A lower bound worked in full for ethynylsilylene (HSiCCH) with Si–C1 at 2.2 Å, (4e, 4o)

The model geometry is planar Cs, with these bond lengths in Å: Si–C1 1.84; C1–C2 1.22; Si–H1 1.50; C2–H2 1.07. Angles: Si–C1–C2 180°, C1–C2–H2 180°, H1–Si–C1 97°. From there Si–C1 is set to 2.2 Å, the pieces moving rigidly. H is the Coulomb Hamiltonian of 4 electrons in the 4 natural orbitals of a ¹A′ CASSCF/cc-pVDZ solution, with 12 inner orbitals (10 a′, 2 a″) kept full.

Orbitals (Cs labels; main atomic weights):
1 (a′): σ(Si–C1); C1 2p 39%, C1 2s 25%, Si 3p 22%
2 (a′): on Si; Si 3s 57%, Si 3p 38%
3 (a″): Si 3pπ
4 (a′): σ*(Si–C1); Si 3p 54%, C1 2p 17%

With E_pq = Σ_σ a†_pσ a_qσ, and leaving out the constant energy of the nuclei and inner orbitals, H = Σ h_pq E_pq + ½ Σ (pq|rs)(E_pq E_rs − δ_qr E_ps). The integrals below, rounded to whole millihartrees (mEh), define this finite model, whose lower bounds say nothing about the continuum. Those not related to them by permutation symmetry are zero.
h₁₁ = −1654, h₂₂ = −1368, h₃₃ = −1162, h₄₄ = −1091, h₁₂ = −42, h₁₄ = −11, h₂₄ = 84
(11|11) = 550, (22|22) = 430, (33|33) = 442, (44|44) = 502, (11|22) = 279, (11|33) = 278, (11|44) = 506, (22|33) = 413, (22|44) = 313, (33|44) = 310
(12|12) = 22, (13|13) = 9, (14|14) = 127, (23|23) = 97, (24|24) = 39, (34|34) = 12
(11|12) = −38, (11|14) = 87, (11|24) = −77, (12|14) = −43, (12|22) = 32, (12|24) = 9, (12|33) = 35, (12|44) = −27, (13|23) = 21, (13|34) = −6, (14|22) = −36, (14|24) = −27, (14|33) = −48, (14|44) = 73, (22|24) = 26, (23|34) = 3, (24|33) = 18, (24|44) = −61

Enclose its lowest singlet energy E by a trial state and a certificate short enough to check.

Energy bounds are rounded outwards (lower ones down, upper ones up), and floors on eigenvalues and the certificate's constant are rounded down. Gaps come from the printed energies.

The determinant Φ with occupations |2200⟩ has E₀ = 2h₁₁ + 2h₂₂ + (11|11) + (22|22) + 4(11|22) − 2(12|12) = −3992. These orthogonal functions have its spin:
E₃₂²Φ/2, with coupling to Φ (23|23) = 97, lies −2h₂₂ + 2h₃₃ − (22|22) + (33|33) − 4(11|22) + 4(11|33) + 2(12|12) − 2(13|13) = 446 above it
E₄₁²Φ/2, with coupling to Φ (14|14) = 127, lies −2h₁₁ + 2h₄₄ − (11|11) + (44|44) − 4(11|22) + 4(22|44) + 2(12|12) − 2(24|24) = 1180 above it
E₄₁E₄₂Φ, with squared norm 2 and coupling to Φ 2(14|24) = −54
E₄₂²Φ/2, with coupling to Φ (24|24) = 39
E₃₁²E₄₂²Φ/4, with coupling to Φ 0
On Φ and these, H − E₀ has the lower triangle [0; 97, 446; 127, 0, 1180; −54, 0, 74, 2126; 39, 12, 22, 214, 1324; 0, 127, 97, −42, 9, 1646]. The coefficients 1, −0.21, −0.11, 0.03, −0.03, 0.02 give E ≤ −3992 − 38.682/1.0593 ≤ −4028.51. Full CI, which is numerically exact, gives E ≤ −4029.310, so the correlation energy E₀ − E is 37.310 mEh.

On 4 electrons, H is a sum over pairs of K = (h + h′)/3 + v, where h and h′ act on the pair's two electrons and v is their repulsion. A singlet has on average 3 singlet and 3 triplet pairs. Each costs at least K's lowest eigenvalue for its spin (the D condition). The normalized pair 11 has 2×(−1654)/3 + 550 = −552.7, and 12 has (−1654 − 1368)/3 + 279 ± 22. Here are K's blocks, as rounded lower triangles, each with a floor on its eigenvalues that was proved by exact elimination.
Singlet 11, 12, 14, 22, 24, 33, 44: [−552.7; −73.5, −706.3; 117.9, −92.0, −282.0; 22.0, 25.5, 12.7, −482.0; −60.8, −30.7, −68.0, 76.4, −467.7; 9.0, 29.7, −8.5, 97.0, 4.2, −332.7; 127.0, −38.2, 98.1, 39.0, −46.7, 12.0, −225.3] ≥ −760.7
Singlet 13, 23, 34: [−651.7; 42.0, −333.3; −57.7, 49.0, −429.0] ≥ −674.0
Triplet 12, 14, 24: [−750.3; −6.0, −536.0; 48.7, −14.0, −545.7] ≥ −761.4
Triplet 13, 23, 34: [−669.7; 0, −527.3; 45.7, −43.0, −453.0] ≥ −679.5
So E ≥ −3×760.7 − 3×761.4 = −4566.3, a gap of 1439% of the correlation energy.

Holes give the Q condition. The full shell has the Fock elements F₁₁ = −1654 + 550 + 2×279 − 22 + 2×278 − 9 + 2×506 − 127 = 864, F₂₂ = −1368 + 430 + 2×279 − 22 + 2×413 − 97 + 2×313 − 39 = 914, F₃₃ = −1162 + 442 + 2×278 − 9 + 2×413 − 97 + 2×310 − 12 = 1164, F₄₄ = −1091 + 502 + 2×506 − 127 + 2×313 − 39 + 2×310 − 12 = 1491, F₁₂ = −26, F₁₄ = −22 and F₂₄ = −29, and the energy tr(h + F) = −842. Its 4 holes have −F for h and the same repulsion, and form 3 singlet and 3 triplet pairs.
Singlet 11, 12, 14, 22, 24, 33, 44: [−26.0; −41.5, −291.7; 133.4, −110.3, −152.0; 22.0, 57.5, 12.7, −179.3; −60.8, −19.7, −45.3, 50.4, −449.7; 9.0, 29.7, −8.5, 97.0, 4.2, −334.0; 127.0, −38.2, 113.6, 39.0, −72.6, 12.0, −492.0] ≥ −575.5
Singlet 13, 23, 34: [−389.0; 64.7, −182.7; −46.7, 30.7, −563.0] ≥ −580.2
Triplet 12, 14, 24: [−335.7; −24.3, −406.0; 37.7, 8.7, −527.7] ≥ −536.2
Triplet 13, 23, 34: [−407.0; 22.7, −376.7; 34.7, −24.7, −587.0] ≥ −597.2
So E ≥ −842 − 3×580.2 − 3×597.2 = −4374.2, a gap of 924%.

Subtracting squares first does better. Let γ_pq = ⟨E_pq⟩ and Γ_pq,rs = Σ_στ ⟨a†_pσ a†_qτ a_sτ a_rσ⟩ = Γ_qp,sr = Γ_rs,pq in a real state, so that ⟨H⟩ = Σ h_pq γ_pq + ½ Σ (pr|qs) Γ_pq,rs. ‖B‖² is ⟨B†B⟩ summed over any spin components, P†_pq = a†_p↑a†_q↓ + a†_q↑a†_p↓ (one term if p = q), T†_pq creates a normalized triplet pair, and σ_pq = a†_p σ a_q with Pauli's matrices.
s₁ = ‖P†₁₁ + 0.95P†₁₄ − 0.43P†₁₂ + 0.15P†₄₄‖² = 3.1973 − 2.0874γ₁₁ − 0.1849γ₂₂ − 0.925γ₄₄ + 0.86γ₁₂ − 2.185γ₁₄ + 0.817γ₂₄ + 0.5Γ₁₁,₁₁ + 0.1849Γ₁₂,₁₂ + 0.1849Γ₁₂,₂₁ + 0.9025Γ₁₄,₁₄ + 0.9025Γ₁₄,₄₁ + 0.01125Γ₄₄,₄₄ − 0.86Γ₁₁,₁₂ + 1.9Γ₁₁,₁₄ + 0.15Γ₁₁,₄₄ − 0.817Γ₁₂,₁₄ − 0.817Γ₁₂,₄₁ − 0.129Γ₁₂,₄₄ + 0.285Γ₁₄,₄₄
s₂ = ‖P†₂₂ + 0.21P†₃₃ + 0.14P†₁₁ + 0.06P†₄₄‖² = 1.0673 − 0.0196γ₁₁ − γ₂₂ − 0.0441γ₃₃ − 0.0036γ₄₄ + 0.0098Γ₁₁,₁₁ + 0.5Γ₂₂,₂₂ + 0.02205Γ₃₃,₃₃ + 0.0018Γ₄₄,₄₄ + 0.14Γ₁₁,₂₂ + 0.0294Γ₁₁,₃₃ + 0.0084Γ₁₁,₄₄ + 0.21Γ₂₂,₃₃ + 0.06Γ₂₂,₄₄ + 0.0126Γ₃₃,₄₄
s₃ = ‖P†₁₁ − 0.15P†₂₄ + 0.13P†₄₄ − 0.08P†₁₂‖² = 1.0747 − 1.0064γ₁₁ − 0.0289γ₂₂ − 0.0394γ₄₄ + 0.16γ₁₂ − 0.024γ₁₄ + 0.039γ₂₄ + 0.5Γ₁₁,₁₁ + 0.0064Γ₁₂,₁₂ + 0.0064Γ₁₂,₂₁ + 0.0225Γ₂₄,₂₄ + 0.0225Γ₂₄,₄₂ + 0.00845Γ₄₄,₄₄ − 0.16Γ₁₁,₁₂ − 0.3Γ₁₁,₂₄ + 0.13Γ₁₁,₄₄ + 0.024Γ₁₂,₂₄ + 0.024Γ₁₂,₄₂ − 0.0208Γ₁₂,₄₄ − 0.039Γ₂₄,₄₄
s₄ = ‖T†₁₄ − 0.44T†₁₂‖² = 3.5808 − 1.7904γ₁₁ − 0.2904γ₂₂ − 1.5γ₄₄ + 1.32γ₂₄ + 0.0968Γ₁₂,₁₂ − 0.0968Γ₁₂,₂₁ + 0.5Γ₁₄,₁₄ − 0.5Γ₁₄,₄₁ − 0.44Γ₁₂,₁₄ + 0.44Γ₁₂,₄₁
s₅ = ‖E₂₃ + 0.22E₃₂ + 0.18E₁₃ + 0.08E₃₁‖² = 0.0064γ₁₁ + 0.0484γ₂₂ + 1.0324γ₃₃ + 0.0352γ₁₂ + 0.0388Γ₁₃,₃₁ + 1.0484Γ₂₃,₃₂ + 0.0288Γ₁₁,₃₃ + 0.2392Γ₁₂,₃₃ + 0.3952Γ₁₃,₃₂ + 0.44Γ₂₂,₃₃
s₆ = ‖T†₂₃ + 0.14T†₁₃‖² = 3.0588 − 0.0294γ₁₁ − 1.5γ₂₂ − 1.5294γ₃₃ − 0.42γ₁₂ + 0.0098Γ₁₃,₁₃ − 0.0098Γ₁₃,₃₁ + 0.5Γ₂₃,₂₃ − 0.5Γ₂₃,₃₂ + 0.14Γ₁₃,₂₃ − 0.14Γ₁₃,₃₂
s₇ = ‖P†₁₁ − 0.83P†₁₄ + 0.53P†₁₂ + 0.09P†₄₄‖² = 2.9477 − 1.9698γ₁₁ − 0.2809γ₂₂ − 0.697γ₄₄ − 1.06γ₁₂ + 1.8094γ₁₄ + 0.8798γ₂₄ + 0.5Γ₁₁,₁₁ + 0.2809Γ₁₂,₁₂ + 0.2809Γ₁₂,₂₁ + 0.6889Γ₁₄,₁₄ + 0.6889Γ₁₄,₄₁ + 0.00405Γ₄₄,₄₄ + 1.06Γ₁₁,₁₂ − 1.66Γ₁₁,₁₄ + 0.09Γ₁₁,₄₄ − 0.8798Γ₁₂,₁₄ − 0.8798Γ₁₂,₄₁ + 0.0954Γ₁₂,₄₄ − 0.1494Γ₁₄,₄₄
s₈ = ‖σ₄₄‖² = 3γ₄₄ − 3Γ₄₄,₄₄
s₉ = ‖P†₁₂ + 0.92P†₂₄ + 0.23P†₁₁ − 0.08P†₄₄‖² = 3.7521 − 1.0529γ₁₁ − 1.8464γ₂₂ − 0.8528γ₄₄ − 0.46γ₁₂ − 1.84γ₁₄ + 0.1472γ₂₄ + 0.02645Γ₁₁,₁₁ + Γ₁₂,₁₂ + Γ₁₂,₂₁ + 0.8464Γ₂₄,₂₄ + 0.8464Γ₂₄,₄₂ + 0.0032Γ₄₄,₄₄ + 0.46Γ₁₁,₁₂ + 0.4232Γ₁₁,₂₄ − 0.0184Γ₁₁,₄₄ + 1.84Γ₁₂,₂₄ + 1.84Γ₁₂,₄₂ − 0.16Γ₁₂,₄₄ − 0.1472Γ₂₄,₄₄
s₁₀ = ‖E₁₃ − 0.19E₂₃ + 0.05E₃₂ − 0.02E₃₁‖² = 0.0004γ₁₁ + 0.0025γ₂₂ + 1.0361γ₃₃ − 0.002γ₁₂ + 1.0004Γ₁₃,₃₁ + 0.0386Γ₂₃,₃₂ − 0.04Γ₁₁,₃₃ + 0.1076Γ₁₂,₃₃ − 0.382Γ₁₃,₃₂ − 0.019Γ₂₂,₃₃

In ⟨H⟩ − 147.3s₁ − 131s₂ − 221s₃ − 143s₄ − 138s₅ − 78.8s₆ − 23s₇ − 44.4s₈ − 4s₉ − 8s₁₀, these coefficients change:
constant: −3.1973×147.3 − 1.0673×131 − 1.0747×221 − 3.5808×143 − 3.0588×78.8 − 2.9477×23 − 3.7521×4 ≥ −1684.19
γ₁₁: −1654 + 2.0874×147.3 + 0.0196×131 + 1.0064×221 + 1.7904×143 − 0.0064×138 + 0.0294×78.8 + 1.9698×23 + 1.0529×4 − 0.0004×8 ≈ −814.57
γ₂₂: −1368 + 0.1849×147.3 + 131 + 0.0289×221 + 0.2904×143 − 0.0484×138 + 1.5×78.8 + 0.2809×23 + 1.8464×4 − 0.0025×8 ≈ −1036.5
γ₃₃: −1162 + 0.0441×131 − 1.0324×138 + 1.5294×78.8 − 1.0361×8 ≈ −1186.47
γ₄₄: −1091 + 0.925×147.3 + 0.0036×131 + 0.0394×221 + 1.5×143 + 0.697×23 − 3×44.4 + 0.8528×4 ≈ −844.83
γ₁₂: −84 − 0.86×147.3 − 0.16×221 − 0.0352×138 + 0.42×78.8 + 1.06×23 + 0.46×4 + 0.002×8 ≈ −191.56
γ₁₄: −22 + 2.185×147.3 + 0.024×221 − 1.8094×23 + 1.84×4 ≈ 270.9
γ₂₄: 168 − 0.817×147.3 − 0.039×221 − 1.32×143 − 0.8798×23 − 0.1472×4 ≈ −170.55
Γ₁₁,₁₁: 275 − 0.5×147.3 − 0.0098×131 − 0.5×221 − 0.5×23 − 0.02645×4 ≈ 77.96
Γ₁₂,₁₂: 279 − 0.1849×147.3 − 0.0064×221 − 0.0968×143 − 0.2809×23 − 4 ≈ 226.05
Γ₁₂,₂₁: 22 − 0.1849×147.3 − 0.0064×221 + 0.0968×143 − 0.2809×23 − 4 ≈ −3.27
Γ₁₃,₁₃: 278 − 0.0098×78.8 ≈ 277.23
Γ₁₃,₃₁: 9 − 0.0388×138 + 0.0098×78.8 − 1.0004×8 ≈ −3.59
Γ₁₄,₁₄: 506 − 0.9025×147.3 − 0.5×143 − 0.6889×23 ≈ 285.72
Γ₁₄,₄₁: 127 − 0.9025×147.3 + 0.5×143 − 0.6889×23 ≈ 49.72
Γ₂₂,₂₂: 215 − 0.5×131 = 149.5
Γ₂₃,₂₃: 413 − 0.5×78.8 = 373.6
Γ₂₃,₃₂: 97 − 1.0484×138 + 0.5×78.8 − 0.0386×8 ≈ −8.59
Γ₂₄,₂₄: 313 − 0.0225×221 − 0.8464×4 ≈ 304.64
Γ₂₄,₄₂: 39 − 0.0225×221 − 0.8464×4 ≈ 30.64
Γ₃₃,₃₃: 221 − 0.02205×131 ≈ 218.11
Γ₄₄,₄₄: 251 − 0.01125×147.3 − 0.0018×131 − 0.00845×221 − 0.00405×23 + 3×44.4 − 0.0032×4 ≈ 380.33
Γ₁₁,₁₂: −76 + 0.86×147.3 + 0.16×221 − 1.06×23 − 0.46×4 ≈ 59.82
Γ₁₁,₁₄: 174 − 1.9×147.3 + 1.66×23 = −67.69
Γ₁₁,₂₂: 22 − 0.14×131 = 3.66
Γ₁₁,₂₄: −86 + 0.3×221 − 0.4232×4 ≈ −21.39
Γ₁₁,₃₃: 9 − 0.0294×131 − 0.0288×138 + 0.04×8 ≈ 1.49
Γ₁₁,₄₄: 127 − 0.15×147.3 − 0.0084×131 − 0.13×221 − 0.09×23 + 0.0184×4 ≈ 73.08
Γ₁₂,₁₄: −154 + 0.817×147.3 + 0.44×143 + 0.8798×23 ≈ 49.5
Γ₁₂,₂₄: 18 − 0.024×221 − 1.84×4 ≈ 5.34
Γ₁₂,₃₃: 42 − 0.2392×138 − 0.1076×8 ≈ 8.13
Γ₁₂,₄₁: −86 + 0.817×147.3 − 0.44×143 + 0.8798×23 ≈ −8.34
Γ₁₂,₄₂: −72 − 0.024×221 − 1.84×4 ≈ −84.66
Γ₁₂,₄₄: −54 + 0.129×147.3 + 0.0208×221 − 0.0954×23 + 0.16×4 ≈ −31.96
Γ₁₃,₂₃: 70 − 0.14×78.8 ≈ 58.97
Γ₁₃,₃₂: 42 − 0.3952×138 + 0.14×78.8 + 0.382×8 ≈ 1.55
Γ₁₄,₄₄: 146 − 0.285×147.3 + 0.1494×23 ≈ 107.46
Γ₂₂,₃₃: 97 − 0.21×131 − 0.44×138 + 0.019×8 ≈ 8.92
Γ₂₂,₄₄: 39 − 0.06×131 = 31.14
Γ₂₄,₄₄: −122 + 0.039×221 + 0.1472×4 ≈ −112.79
Γ₃₃,₄₄: 12 − 0.0126×131 ≈ 10.35
Sharing each, unrounded, among its equal moments gives new integrals, and a new K.
Singlet 11, 12, 14, 22, 24, 33, 44: [−387.13; −2.85, −394.25; 15.99, −7.85, −217.70; 3.66, 0.10, 12.73, −392.00; −15.13, 5.49, −85.93, −3.43, −291.83; 1.49, 5.75, −8.49, 8.92, 4.24, −354.75; 73.08, −22.60, 139.83, 31.14, −119.95, 10.35, 197.45] ≥ −396.23
Singlet 13, 23, 34: [−393.37; −1.67, −375.98; −8.85, −7.42, −355.10] ≥ −395.88
Triplet 12, 14, 24: [−387.71; 0.50, −317.13; −0.15, −31.93, −353.11] ≥ −387.72
Triplet 13, 23, 34: [−386.20; −3.22, −358.80; −3.15, 13.42, −379.10] ≥ −387.71
So E ≥ −1684.19 − 3×396.23 − 3×387.72 = −4036.04, a gap of 18%, and with the short trial state −4036.04 ≤ E ≤ −4028.51.

What each square buys, with the weights optimized afresh each time:
square | E ≥ with those up to it | E ≥ with all but it
s₁ | −4367 | −4242
s₂ | −4162.0 | −4092.7
s₃ | −4117.9 | −4126.8
s₄ | −4107.4 | −4107.7
s₅ | −4068.1 | −4079.1
s₆ | −4053.5 | −4058.7
s₇ | −4040.9 | −4046.5
s₈ | −4037.3 | −4040.2
s₉ | −4036.4 | −4037.1
s₁₀ | −4035.6 | −4036.4

A semidefinite program over all squares of aa, a†a† and a†a (DQG) certifies −4029.606 (a gap of 0.79%, in 0.02 s). Adding T1 and T2′, the sums of two squares of cubic operators whose three-electron terms cancel, gives −4029.311 (exact but for rounding).